Quantum free energy of scalar vibrations on a two-dimensional net with coordination 2 and 5 at T = 1/8

The infinite net has sites A to E in each cell (r₁,r₂). The bonds are A–B, A–B(−1,0), A–C, A–D(−1,−1), A–E(0,−1), B–C, B–C(1,0), B–D, C–D, C–D(−1,0), D–E and their translates, where a bare letter means cell 0. Each site has one displacement u, with mass 1 on A, D, E and 2 on B, C. Bonds have energy ½κ(u − u′)², with κ = 1 on every bond. With ħ and Boltzmann's constant 1, bound W, the excess of the quantum over the classical free energy per mode.

Bounds are rounded outwards (lower ones down, upper ones up), and the gaps between them come from the printed numbers.

W is the mean of g = T ln(sinh y/y), y = 4√x, over the eigenvalues x = ω² of D, the matrix of force constants with each row divided by the mass of its site. As a sum of T ln(1 + x/ν²) over Matsubara frequencies ν, g(x) has derivatives of alternating sign. The absolute entries of D map the site weights (2, 1, 1, 2, 1) to (16, 13/2, 13/2, 16, 6), at most 8 times as much, so x ≤ 8.

Each of the two sites A and D has three springs to mass 2 and two springs to mass 1, so Dᵢᵢ = 5 and (D²)ᵢᵢ = 5² + 3×1/2 + 2×1 = 57/2.
Each of the two sites B and C has two springs to mass 2 and three springs to mass 1, so Dᵢᵢ = 5/2 and (D²)ᵢᵢ = (5/2)² + 2×1/4 + 3×1/2 = 33/4.
Site E has two springs to mass 1, so Dᵢᵢ = 2 and (D²)ᵢᵢ = 2² + 2×1 = 6.

For k = 0, 1, …, the moments mₖ = ⟨xᵏ⟩ begin 1, 17/5, 159/10, 1721/20, 20067/40, 243917/80, 3040989/160, 38546567/320. The means of (8 − x)xᵏ begin 23/5, 113/10, 823/20, 7469/40, 15431/16, 861683/160.

A Gauss, Radau or Lobatto rule replaces the spectrum by a few weighted nodes with the same moments up to order K, fixing none, one or both ends of x's range as nodes. The others are the roots of a polynomial that is orthogonal under the weight which vanishes at those ends. The rule integrates a Hermite interpolant of g, whose remainder has one sign, so rules with a node at 0 give lower bounds and the others upper bounds.
K = 1: Lobatto gives (23/40) g(0) + (17/40) g(8), so W ≥ 0.435.
   Gauss gives g(17/5), so W ≤ 0.586.
K = 2: Radau gives (217/795) g(0) + (578/795) g(159/34), so W ≥ 0.527.
   Radau gives 0.8298 g(113/46) + (217/1275) g(8) ≈ 0.3880 + 0.1743, so W ≤ 0.563.
K = 3: Lobatto gives (154/823) g(0) + 0.7120 g(823/226) + (497/4925) g(8) ≈ 0 + 0.437 + 0.103, so W ≥ 0.540.
   Gauss, from the roots of 62x² − 457x + 568, gives 0.5679 g(1.583) + 0.43212 g(5.7882) ≈ 0.1933 + 0.3601, so W ≤ 0.554.
K = 4: Radau, from the roots of 3976x² − 33750x + 57203, gives 0.099145 g(0) + 0.56160 g(2.340) + 0.33925 g(6.148) ≈ 0 + 0.2537 + 0.2939, so W ≥ 0.5476.
   Radau, from the roots of 6160x² − 39394x + 41667, gives 0.48273 g(1.3374) + 0.4703 g(5.058) + 0.04697 g(8) ≈ 0.1449 + 0.3590 + 0.0481, so W ≤ 0.5520.
K = 5: Lobatto, from the roots of 55556x² − 428588x + 642717, gives 0.077714 g(0) + 0.52012 g(2.038) + 0.37759 g(5.6765) + 0.024572 g(8) ≈ 0 + 0.21292 + 0.31069 + 0.02517, so W ≥ 0.5487.
   Gauss, from the roots of 113428x³ − 1210524x² + 3457673x − 2269236, gives 0.31730 g(0.93625) + 0.41357 g(3.3419) + 0.26913 g(6.3940) ≈ 0.07232 + 0.23933 + 0.23910, so W ≤ 0.5508.
K = 6: Radau, from the roots of 3025648x³ − 36357528x² + 126756818x − 119047083, gives 0.04873 g(0) + 0.397083 g(1.51335) + 0.321349 g(3.99477) + 0.232834 g(6.50833) ≈ 0 + 0.13074 + 0.20979 + 0.20922, so W ≥ 0.54975.
   Radau, from the roots of 2663888x³ − 26329024x² + 67771646x − 39085815, gives 0.26657 g(0.81163) + 0.41836 g(2.9556) + 0.30444 g(6.1165) + 0.010629 g(8) ≈ 0.05424 + 0.22254 + 0.26287 + 0.01089, so W ≤ 0.55054.

Gaps are relative to the last row's midpoint, W ≈ 0.550, and some odd K are skipped.
K | W ≥ | W ≤ | gap/W
6 | 0.54975 | 0.55054 | 0.14%
7 | 0.54990 | 0.55028 | 0.069%
8 | 0.55006 | 0.55024 | 0.033%
10 | 0.550128 | 0.550169 | 0.0075%
12 | 0.550146 | 0.550157 | 0.0020%
14 | 0.5501496 | 0.5501523 | 0.00049%
16 | 0.55015067 | 0.55015136 | 0.00013%
17 | 0.55015077 | 0.55015113 | 6.5×10⁻⁵%
These rules and 20 exact moments took 0.2 s. The Wigner–Kirkwood series begins 17/15 − 212/75 + 220288/14175 − 856192/7875 ≈ −94.88, with growing terms. Over a range of T, K = 8 gives:
T | W ≥ | W ≤
1/2 | 0.249855 | 0.249856
1/4 | 0.401242 | 0.401246
1/8 | 0.55006 | 0.55024
1/16 | 0.66591 | 0.66686
1/32 | 0.7448 | 0.7468

Doubling the mass of every D changes the moments to 1, 29/10, 229/20, 427/8, 21937/80, …, and K = 17 then gives 0.49571033 ≤ W′ ≤ 0.49571048. The reduced isotopic partition-function ratio r per D has ln r = 5(W − W′)/T, so 2.177611 ≤ ln r ≤ 2.177632, where Bigeleisen and Mayer's first-order formula gives 6.67.